Lowest energy at 3 flux quanta per cell in an oblique lattice with plane group p2

A spinless charge in the infinite plane has H = (−i∇ − A)² + V, with

V = 0.3 C₁ − 0.2 C₂
C₁ = cos y
C₂ = cos(x + y)

The coordinates are the phases bᵢ·r of the cell's reciprocal basis, so ∇² = ∂x² + 0.5∂x∂y + 2∂y², with energies in units of ħ²b₁²/2m. Reciprocal vectors G = (h, j) have integer entries, and |G|² = h² + 0.5hj + 2j². Lengths are in units of 1/b₁. The field B = curl A is uniform, and B times the cell's area is 2π × 3. Bound the bottom E₀ of the spectrum.

Bounds are rounded outwards (lower ones down, upper ones up) unless marked ≈, and the factors exp(−X/2) and √(1 − exp(−X)) below are rounded up. Percentages come from the printed numbers.

The cell's area is 4π²/√1.9375, so B ≈ 0.6646029, and without V the Landau levels are (2n + 1)B. Term by term, V ≥ v = −(0.3×1 + 0.2×1) = −0.5. Hence E₀ ≥ B + v ≥ 0.164. By the diamagnetic inequality, E₀ is also at least its value with no field, which plane waves put above −0.029. To mix the two, let K = (−i∇ − A)² ≥ B and write H = 0.8K + (0.2K + V). The bracket is at least the bottom of −0.2∇² + V, which plane waves put above −0.133. So E₀ ≥ 0.8B − 0.133 ≥ 0.398, better than either.

Let P project on the lowest Landau level. It turns a wave exp(iG·r) into exp(−X/2) times a unitary, with X = |G|²/2B. These are the waves of V and V²:

wave | G² | sum of coefficients' sizes ≤ | X | exp(−X/2) ≤
C₁ | 2 | 1 | 1.5047 | 0.472
C₂ | 3.5 | 1 | 2.63 | 0.269
C₃ = cos x | 1 | 1 | 0.752 | 0.687
C₄ = cos 2y | 8 | 1 | 6.02 | 0.050
C₅ = cos(x + 2y) | 10 | 1 | 7.52 | 0.024
C₆ = cos(2x + 2y) | 14 | 1 | 10.5 | 0.006

So ‖PVP‖ ≤ 0.3×0.472 + 0.2×0.269 = 0.1954. Each wave leaks out of the level with amplitude √(1 − exp(−X)), so the squared coupling to higher levels is at most (0.3×0.882 + 0.2×0.964)² ≤ 0.210. It's also at most ‖PV²P‖, and
V² = 0.065 − 0.06 C₃ + 0.045 C₄ − 0.06 C₅ + 0.02 C₆
makes that at most 0.065 + 0.06×0.687 + 0.045×0.05 + 0.06×0.024 + 0.02×0.006 ≤ 0.111. The two blocks of H are at least B − 0.1954 ≥ 0.4692 and 3B + v ≥ 1.4938. The 2×2 matrix with that diagonal and squared coupling 0.111 gives E₀ ≥ 0.370, which is no improvement. From above, the level's Gaussian state damps each wave by exp(−X). Centred at (1, 1)π, where C₁ ≈ −1.00 and C₂ ≈ 1.00, it gives E₀ ≤ 0.584.

The unitaries for (1, 0) and (0, 1) commute up to exp(±2πi × 1/3), so they reduce to 3×3 clock and shift matrices, times phases exp(iθ₁) and exp(iθ₂). Now let P keep N levels. At each θ, Ritz's method gives an upper bound. Any E < (2N + 1)B + v is a lower one if no eigenvalue falls below it on subtracting [PV²P − (PVP)²]/[(2N + 1)B + v − E] (Schur). The best state's energy is stationary in θ, so a grid of half-spacing δ misses it by at most ½Σ|V(G)|(|h| + |j|)²δ² ≈ 0.550δ², an allowance that the lower bounds include.

N | (2N + 1)B + v | E₀ ≥ | E₀ ≤ | width/(B − E₀) | allowance for θ | time
1 | 1.49 | 0.464 | 0.516 | 31% | 0.00021 | 0.4 s
2 | 2.82 | 0.491 | 0.512 | 13% | 0.00021 | 0.4 s
4 | 5.48 | 0.4976 | 0.5003 | 1.6% | 2.3×10⁻⁵ | 0.5 s
8 | 10.80 | 0.498109 | 0.498171 | 0.037% | 2.3×10⁻⁵ | 0.8 s
20 | 26.75 | 0.498112 | 0.498136 | 0.014% | 2.3×10⁻⁵ | 2.3 s

So 0.498112 ≤ E₀ ≤ 0.498136, and the lattice lowers the energy by between 0.166466 and 0.166491. The lowest level's upper bound alone finds 89% of the proved 0.166466. At other fields:

flux quanta | B | E₀ | B − E₀
0 | 0 | [−0.029, −0.028] | [0.028, 0.029]
2 | 0.4431 | [0.318, 0.320] | [0.123, 0.126]
3 | 0.6646029 | [0.498112, 0.498136] | [0.166466, 0.166491]
6 | 1.3292 | [1.072, 1.074] | [0.255, 0.258]